How a potential on C4 polarizes the rest of divinyl ether

Divinyl ether, C₄H₆O, is the planar all-trans zigzag CH₂–CH–O–CH–CH₂, numbered 1 to 5 in that order. Its chain bonds lie in the yz plane at ±30° to +y, with the even atoms towards +z, and all its angles are 120°. Its bonds, and their symmetric copies, are C1–C2 = 1.34, C2–O3 = 1.36 and C–H = 1.09 Å. Ĥ is the Coulomb Hamiltonian of 6 π electrons (32 more are frozen) in 5 orbitals: π₁² π₂² π₃² of Hartree–Fock (RHF) in cc-pVDZ, and the 2 virtual π combinations closest to the STO-3G space. Its rounded integrals define a finite-basis problem, not the continuum one. Energies are in Eh, with totals counted from E(RHF) = −229.778 Eh. The Fock levels are π₁ −0.621 (70% on O3), π₂ −0.390, π₃ −0.320 (28% each on C1 and C5), π₄ 0.271 and π₅ 0.316 (26% each on C2 and C4). Percentages are uncertified weights of orbitals on atoms and, below, of vectors in excitations i → a of the RHF determinant (only the largest are listed).

ψ is the lowest of 28 ¹A₁ states (in C₂v), with energy E₀. Let O_b be the number of π electrons on atom b, in Löwdin-orthogonalized projections of the valence STO-3G functions. Adding −εO_a to Ĥ, where a is C4, changes ⟨O_b⟩ by εR_b to first order. Bound R_b, first when b is C2. Bounds are rounded outwards. Widths are taken from the printed bounds; other table entries, intermediate steps and diagnostics use unrounded values.

As an exception, the self-response's ratio to the uncoupled one comes from the printed numbers. Its range is rounded outwards.

R_b = 2⟨f|K⁻¹|g⟩, where K = Ĥ − E₀, and f and g are the parts of O_aψ and O_bψ orthogonal to ψ. An untimed diagonalization, then verified, supplies ψ and the gap in K ⪰ Δ for each symmetry in which f has a part:
symmetry | states | lowest state | Δ | f consists of | ‖f‖ | ‖g‖ | ⟨f, g⟩
¹A₁ | 27 | 22% π₃² → π₄² | 0.405 | 46% π₂ → π₄ and 32% π₁ → π₅ | 0.4118 | 0.4118 | 0.1696
¹B₂ | 22 | 88% π₃ → π₄ | 0.412 | 50% π₂ → π₅ and 29% π₁ → π₄ | 0.417 | 0.417 | −0.1739

For any x and y, with residuals r = f − Kx and s = g − Ky, J = ⟨f, y⟩ + ⟨x, s⟩ is off by ⟨r|K⁻¹|s⟩. As ‖2K⁻¹ − 1/Δ‖ ≤ 1/Δ, R_b lies in 2J + (⟨r, s⟩ ± ‖r‖‖s‖)/Δ, summed over symmetries (Barnsley–Robinson). With x = y = 0 this is (0.1696 ± 0.4118×0.4118)/0.405 + (−0.1739 ± 0.4170×0.4170)/0.412 ≈ [−0.85, 0.84]. Taking x = f/ω, with f's mean excitation energy ω = 0.556 and 0.542, and y likewise, gives −0.0317 + (0.004749 ± 0.06891×0.06891)/0.405 + (−0.004172 ± 0.06459×0.06459)/0.412 ≈ [−0.053, −0.008]. Later rows make J stationary in larger spaces: the span of O_cψ over all atoms c, or excitations of the determinant. Widths are relative to the uncertified R_b = −0.0326.
x and y | dimension | ms | 2J | centre shift | ± | R_b | relative width | R_a
x = y = 0 | 0 | 1 | 0 | −0.003 | 0.841 | [−0.85, 0.84] | 5180% | [0.00, 1.69]
x ∝ f, y ∝ g | 2 | 1 | −0.0317 | 0.0016 | 0.0219 | [−0.053, −0.008] | 138% | [1.252, 1.296]
span of all O_cψ | 4 | 2 | −0.0337 | 0.0009 | 0.0057 | [−0.039, −0.027] | 37% | [1.275, 1.287]
singles | 6 | 1 | −0.044 | 0.019 | 0.178 | [−0.21, 0.16] | 1130% | [1.15, 1.52]
up to doubles | 27 | 1 | −0.045 | 0.018 | 0.154 | [−0.19, 0.13] | 982% | [1.18, 1.49]
up to triples | 43 | 1 | −0.03297 | 0.00053 | 0.00354 | [−0.0360, −0.0289] | 22% | [1.2793, 1.2864]

The 4 vectors made from the correlated ψ give an interval 27 times narrower than the 27 excitations of the determinant.

For all atoms, beside the uncertified sum over uncoupled RHF orbitals:
b | bonds from C4 | ⟨f, g⟩ | uncoupled | x ∝ f, y ∝ g | span of all O_cψ | up to triples | first of all the trial spaces to fix the sign
C4 | 0 | 0.3434 | 1.403 | [1.252, 1.296] | [1.275, 1.287] | [1.2793, 1.2864] | x ∝ f, y ∝ g
O3 | 1 | −0.0534 | −0.051 | [−0.145, −0.118] | [−0.135, −0.122] | [−0.1337, −0.1262] | x ∝ f, y ∝ g
C5 | 1 | −0.2898 | −1.352 | [−1.174, −1.139] | [−1.1656, −1.1573] | [−1.1652, −1.1586] | x ∝ f, y ∝ g
C2 | 2 | −0.0043 | 0.002 | [−0.053, −0.008] | [−0.039, −0.027] | [−0.0360, −0.0289] | x ∝ f, y ∝ g
C1 | 3 | 0.0041 | −0.002 | [0.021, 0.056] | [0.0378, 0.0460] | [0.0382, 0.0447] | x ∝ f, y ∝ g

Alternation of the sign with the number of bonds provably fails at C2 and C1. The uncoupled estimate has the wrong sign at C2 and C1. By the best bounds on R_a, the self-response is 0.91 to 0.92 times the uncoupled one.